3-state Potts model on the bcc lattice, with J₁, J₃ and J₄

The infinite bcc lattice consists of the integer points (x, y, z) with all three coordinates even or all odd, with metric R² = x² + y² + z². Each site has one of 3 colours s, and H = Σ J δ(sᵢ, sⱼ), counting each pair once, with couplings labelled by symmetry class.

class | R² | example | pairs per site
1 | 3 | (0,0,0) to (1,1,1) | 4
3 | 8 | (0,0,0) to (2,2,0) | 6
4 | 11 | (0,0,0) to (3,1,1) | 12

Bound the ground-state energy per site, E₀, for (J₁, J₃, J₄) = (3, 1, −1) and (−20, 3, 3).

With spatial averages P = ⟨δ(sᵢ, sⱼ)⟩, the energy per site is E = 4J₁P₁ + 6J₃P₃ + 12J₄P₄. An inequality that holds in every state of a small cluster can be averaged over all the cluster's symmetry images. That makes it a linear constraint on these moments in any configuration, periodic or not. Below, a, b, c, … are the values on a cluster's sites, in order, and brackets give the classes of their pairs. Each step adds a constraint that the last optimum violates, and minimizes E again. The steps were picked from a wider search, with the final certificate known.

For (3, 1, −1), E = 12P₁ + 6P₃ − 12P₄. Term by term, E ≥ −12 at the moments (P₁, P₃, P₄) = (0, 0, 1).
On the triangle a (0,0,0), b (3,1,1), c (1,3,1) [bc in class 3; ab, ac in 4], weights −1, 1, 1 give ⟨Σ N²⟩ = 3 + 2P₃ − 4P₄ ≥ 1, or L₁ = 1 + P₃ − 2P₄ ≥ 0. Here N is the total weight of the sites of one colour, and 3 integers with a given sum have the least Σ N² when as equal as possible. It was −1 at the last optimum; now linear programming gives E ≥ −6 at (0, 0, 1/2).
On the 10-site cluster a (−1,−1,−1), b (1,1,−1), c (0,0,0), d (2,0,0), e (0,2,0), f (1,−1,1), g (−1,1,1), k (1,1,1), l (0,0,2), m (2,2,2), with [ab] for δ(a, b), add these lines, whose means follow the arrows:
  [ac] + [bc] + [bd] + [be] + [cf] + [cg] + [df] + [dk] + [eg] + [ek] + [fl] + [gl] + [kl] + [km] → 14P₁
  [bf] + [bg] + [de] + [dl] + [el] + [fg] → 6P₃
  −([ad] + [ae] + [al] + [bm] + [fm] + [gm]) → −6P₄
Over 3¹⁰ states the least sum is 0, so L₂ = 7P₁ + 3P₃ − 3P₄ ≥ 0. It was −3/2, but (0, 1, 1) still reaches −6.
On (0,0,0), (4,0,0) [in a further class 6, with R² = 16], unit weights give ⟨Σ N²⟩ = 2 + 2P₆ ≥ 1+1, or P₆ ≥ 0. On a (0,0,0), b (1,1,1), c (3,1,1), d (1,3,1), e (0,0,2) [ab, be in 1; ae, bc, bd in a further class 2, with R² = 4; cd in 3; ac, ad, ce, de in 4], weights 1, 1, −1, −1, 1 give ⟨Σ N²⟩ = 5 + 4P₁ + 2P₃ − 8P₄ − 2P₂ ≥ 1, or 2 + 2P₁ + P₃ − 4P₄ − P₂ ≥ 0. On a (1,1,−1), b (0,0,0), c (2,0,0), d (0,2,0), e (2,2,0), f (1,1,1), g (1,1,3) [ab, ac, ad, ae, bf, cf, df, ef in 1; af, bc, bd, ce, de, fg in 2; be, cd in 3; bg, cg, dg, eg in 4; ag in 6], weights 1, 1, 1, 1, 1, 1, −1 give ⟨Σ N²⟩ = 7 + 16P₁ + 4P₃ − 8P₄ + 8P₂ − 2P₆ ≥ 4+4+1, or −1 + 8P₁ + 2P₃ − 4P₄ + 4P₂ − P₆ ≥ 0. Adding these three with weights 1, 4 and 1 cancels P₂ and P₆ and leaves L₃ = 7 + 16P₁ + 6P₃ − 20P₄ ≥ 0. It was −7; now E ≥ −93/26 at (21/104, 3/52, 55/104).
On a (0,0,0), b (1,1,1), c (3,1,1), d (1,3,1), e (0,0,2) [ab, be in 1; ae, bc, bd in 2; cd in 3; ac, ad, ce, de in 4], weights 1, 1, −1, −1, 1 give ⟨Σ N²⟩ = 5 + 4P₁ + 2P₃ − 8P₄ − 2P₂ ≥ 1, or 2 + 2P₁ + P₃ − 4P₄ − P₂ ≥ 0. On the centred octahedron a (0,0,−2), b (0,−2,0), c (−2,0,0), d (0,0,0), e (2,0,0), f (0,2,0), g (0,0,2) [ad, bd, cd, de, df, dg in 2; ab, ac, ae, af, bc, be, bg, cf, cg, ef, eg, fg in 3; ag, bf, ce in 6], weights 1, 1, 1, −1, 1, 1, 1 give ⟨Σ N²⟩ = 7 + 24P₃ − 12P₂ + 6P₆ ≥ 4+4+1, or −1 + 12P₃ − 6P₂ + 3P₆ ≥ 0. On a (1,1,−1), b (0,0,0), c (2,0,0), d (0,2,0), e (2,2,0), f (1,1,1), g (1,1,3) [ab, ac, ad, ae, bf, cf, df, ef in 1; af, bc, bd, ce, de, fg in 2; be, cd in 3; bg, cg, dg, eg in 4; ag in 6], weights 1, 1, 1, 1, 1, 1, −1 give ⟨Σ N²⟩ = 7 + 16P₁ + 4P₃ − 8P₄ + 8P₂ − 2P₆ ≥ 4+4+1, or −1 + 8P₁ + 2P₃ − 4P₄ + 4P₂ − P₆ ≥ 0. Adding these three with weights 6, 1 and 3 cancels P₂ and P₆ and leaves 8 + 36P₁ + 24P₃ − 36P₄ ≥ 0, or L₄ = 2 + 9P₁ + 6P₃ − 9P₄ ≥ 0. It was −31/52; now E ≥ −62/19 at (7/76, 17/57, 39/76).
The certificate is E + 62/19 = (6/19)L₂ + (6/19)L₃ + (10/19)L₄, in which no term is negative. From above, a search of periodic cells suggests colour 1 at (0,−2,0), (0,0,0), (0,2,0), (0,4,0), (3,−1,1), (3,1,1), (3,3,1), (−1,1,3); colour 2 at (1,1,−1), (1,3,−1), (2,−2,0), (2,0,0), (−2,2,0), (−1,−1,1), (5,1,1), (1,3,1), (1,5,1), (0,0,2), (2,0,2), (0,2,2), (2,2,2), (1,3,3), (0,0,4), (1,1,5); otherwise colour 3, with periods (4,4,−2), (2,4,4), (2,−4,4) (40-site cell). Per cell 24 of 160, 64 of 240 and 240 of 480 pairs are alike, and the moments are (3/20, 4/15, 1/2), so −62/19 ≤ E₀ ≤ −13/5. The gap, (6/19)·(7/20) + (6/19)·1 + (10/19)·(9/20) = 63/95, comes from L₂ = 7/20, L₃ = 1 and L₄ = 9/20. The search did not close it.
Relative to the ordering energy (a uniformly random configuration’s energy minus this one’s), 2 + 13/5 = 23/5, the gap went 204%, 74%, 74%, 21%, 14%, and dropping one constraint widens it to 17% (L₂), 45% (L₃) or 21% (L₄). The simpler choice of colour 1 where x − 4y + z ≡ 0, 2 mod 12; colour 2 for 4, 6; otherwise colour 3 (6-site cell) has moments (1/8, 1/3, 1/2), so the certificate's nonzero terms are L₂ = 3/8, L₃ = 1 and L₄ = 5/8, and it lies (6/19)·(3/8) + (6/19)·1 + (10/19)·(5/8) = 29/38 above the lower bound.

For (−20, 3, 3), E = −80P₁ + 18P₃ + 36P₄. With L₁ to L₄, E ≥ −80 at (1, 0, 0).
On (0,0,0), (2,2,0), (1,1,1) [ac, bc in 1; ab in 3], weights 1, 1, −1 give ⟨Σ N²⟩ = 3 − 4P₁ + 2P₃ ≥ 1, or L₅ = 1 − 2P₁ + P₃ ≥ 0. It was −1; now E ≥ −62 at (1, 1, 0).
On (−2,0,0), (0,2,0), (1,1,1) [bc in 1; ab in 3; ac in 4], weights 1, −1, 1 give ⟨Σ N²⟩ = 3 − 2P₁ − 2P₃ + 2P₄ ≥ 1, or L₆ = 1 − P₁ − P₃ + P₄ ≥ 0. It was −1; now E ≥ −142/3 at (2/3, 1/3, 0).
On the tetrahedron a (0,0,0), b (0,2,0), c (1,1,1), d (3,1,1) [ac, bc in 1; ab, cd in 2; ad, bd in 4], weights 1, 1, −1, 1 give ⟨Σ N²⟩ = 4 − 4P₁ + 4P₄ ≥ 1+1, or L₇ = 1 − 2P₁ + 2P₄ ≥ 0. It was −1/3; now E ≥ −42 at (3/4, 1/2, 1/4).
On (−2,0,0), (0,0,0), (2,0,0) [ab, bc in 2; ac in 6], weights 1, −1, 1 give ⟨Σ N²⟩ = 3 − 4P₂ + 2P₆ ≥ 1, or 1 − 2P₂ + P₆ ≥ 0. On a (0,0,0), b (1,1,1), c (3,1,1), d (0,2,2) [ab, bd in 1; bc in 2; ad in 3; ac, cd in 4], weights 1, −1, 1, 1 give ⟨Σ N²⟩ = 4 − 4P₁ + 2P₃ + 4P₄ − 2P₂ ≥ 1+1, or 1 − 2P₁ + P₃ + 2P₄ − P₂ ≥ 0. On a (1,1,−1), b (0,0,0), c (2,0,0), d (0,2,0), e (2,2,0), f (1,1,1), g (1,1,3) [ab, ac, ad, ae, bf, cf, df, ef in 1; af, bc, bd, ce, de, fg in 2; be, cd in 3; bg, cg, dg, eg in 4; ag in 6], weights −1, 1, 1, 1, 1, −2, 1 give ⟨Σ N²⟩ = 10 − 24P₁ + 4P₃ + 8P₄ + 8P₂ − 2P₆ ≥ 1+1, or 4 − 12P₁ + 2P₃ + 4P₄ + 4P₂ − P₆ ≥ 0. Adding these three with weights 1, 2 and 1 cancels P₂ and P₆ and leaves L₈ = 7 − 16P₁ + 4P₃ + 8P₄ ≥ 0. It was −1; now E ≥ −38 at (13/16, 5/8, 7/16).
On (0,0,0), (1,1,1), (2,2,2) [ab, bc in 1; ac in a further class 5, with R² = 12], weights 1, −1, 1 give ⟨Σ N²⟩ = 3 − 4P₁ + 2P₅ ≥ 1, or 1 − 2P₁ + P₅ ≥ 0. On (−2,0,0), (0,0,0), (2,0,0) [ab, bc in 2; ac in 6], weights 1, −1, 1 give ⟨Σ N²⟩ = 3 − 4P₂ + 2P₆ ≥ 1, or 1 − 2P₂ + P₆ ≥ 0. On a (−1,−1,−1), b (0,0,0), c (2,0,0), d (0,2,0), e (1,1,1), f (0,0,2) [ab, be, ce, de, ef in 1; bc, bd, bf in 2; cd, cf, df in 3; ac, ad, af in 4; ae in 5], weights 1, −1, 1, 1, −1, 1 give ⟨Σ N²⟩ = 6 − 6P₁ + 6P₃ + 6P₄ − 6P₂ − 2P₅ ≥ 1+1, or 2 − 3P₁ + 3P₃ + 3P₄ − 3P₂ − P₅ ≥ 0. On a (1,1,−1), b (0,0,0), c (2,0,0), d (0,2,0), e (2,2,0), f (1,1,1), g (1,1,3) [ab, ac, ad, ae, bf, cf, df, ef in 1; af, bc, bd, ce, de, fg in 2; be, cd in 3; bg, cg, dg, eg in 4; ag in 6], weights −1, 1, 1, 1, 1, −2, 1 give ⟨Σ N²⟩ = 10 − 24P₁ + 4P₃ + 8P₄ + 8P₂ − 2P₆ ≥ 1+1, or 4 − 12P₁ + 2P₃ + 4P₄ + 4P₂ − P₆ ≥ 0. Adding these four with weights 2, 3, 2 and 3 cancels P₂, P₅ and P₆ and leaves L₉ = 21 − 46P₁ + 12P₃ + 18P₄ ≥ 0. It was −1; now E ≥ −37 at (11/16, 13/24, 11/48).
On (−2,0,0), (0,0,0), (2,0,0) [ab, bc in 2; ac in 6], weights 1, −1, 1 give ⟨Σ N²⟩ = 3 − 4P₂ + 2P₆ ≥ 1, or 1 − 2P₂ + P₆ ≥ 0. On a (−1,−1,−1), b (0,0,0), c (2,0,0), d (0,2,0), e (1,1,1), f (0,0,2) [ab, be, ce, de, ef in 1; bc, bd, bf in 2; cd, cf, df in 3; ac, ad, af in 4; ae in 5], weights 1, −1, 1, 1, −1, 1 give ⟨Σ N²⟩ = 6 − 6P₁ + 6P₃ + 6P₄ − 6P₂ − 2P₅ ≥ 1+1, or 2 − 3P₁ + 3P₃ + 3P₄ − 3P₂ − P₅ ≥ 0. On a (1,−1,−1), b (2,0,0), c (0,2,0), d (1,1,1), e (3,1,1), f (0,0,2) [ab, bd, be, cd, df in 1; de in 2; ad, bc, bf, cf in 3; ac, af, ce, ef in 4; ae in 5], weights 1, −1, 1, −1, 1, 1 give ⟨Σ N²⟩ = 6 − 6P₁ − 4P₃ + 8P₄ − 2P₂ + 2P₅ ≥ 1+1, or 2 − 3P₁ − 2P₃ + 4P₄ − P₂ + P₅ ≥ 0. On a (1,1,−1), b (0,0,0), c (2,0,0), d (0,2,0), e (2,2,0), f (1,1,1), g (1,1,3) [ab, ac, ad, ae, bf, cf, df, ef in 1; af, bc, bd, ce, de, fg in 2; be, cd in 3; bg, cg, dg, eg in 4; ag in 6], weights −1, 1, 1, 1, 1, −2, 1 give ⟨Σ N²⟩ = 10 − 24P₁ + 4P₃ + 8P₄ + 8P₂ − 2P₆ ≥ 1+1, or 4 − 12P₁ + 2P₃ + 4P₄ + 4P₂ − P₆ ≥ 0. Adding these four with weights 2, 1, 1 and 2 cancels P₂, P₅ and P₆ and leaves L₁₀ = 14 − 30P₁ + 5P₃ + 15P₄ ≥ 0. It was −23/48; now E ≥ −1827/50 at (63/100, 7/20, 21/100).
The certificate is E + 1827/50 = (9/10)L₈ + (4/5)L₉ + (24/25)L₁₀. Take colour 1 where x − z ≡ 0, 2 mod 8; otherwise colour 2 (4-site cell). Per cell 12 of 16, 12 of 24 and 20 of 48 pairs are alike, and the moments are (3/4, 1/2, 5/12), so −1827/50 ≤ E₀ ≤ −36. The gap, (9/10)·(1/3) + (24/25)·(1/4) = 27/50, comes from L₈ = 1/3 and L₁₀ = 1/4. The search did not close it.
Relative to the ordering energy, −26/3 + 36 = 82/3, the gap went 161%, 95%, 41%, 22%, 7.3%, 3.7%, 2.0%, and dropping one constraint widens it to 3.0% (L₈), 3.3% (L₉) or 3.7% (L₁₀). The simpler choice of colour 1 where x − z ≡ 0 mod 3; colour 2 for 2; otherwise colour 3 (3-site cell) has moments (1/2, 1/6, 1/6), so the certificate's nonzero terms are L₈ = 1, L₉ = 3 and L₁₀ = 7/3, and it lies (9/10)·1 + (4/5)·3 + (24/25)·(7/3) = 277/50 above the lower bound.

The searches whose results were kept took 3 s.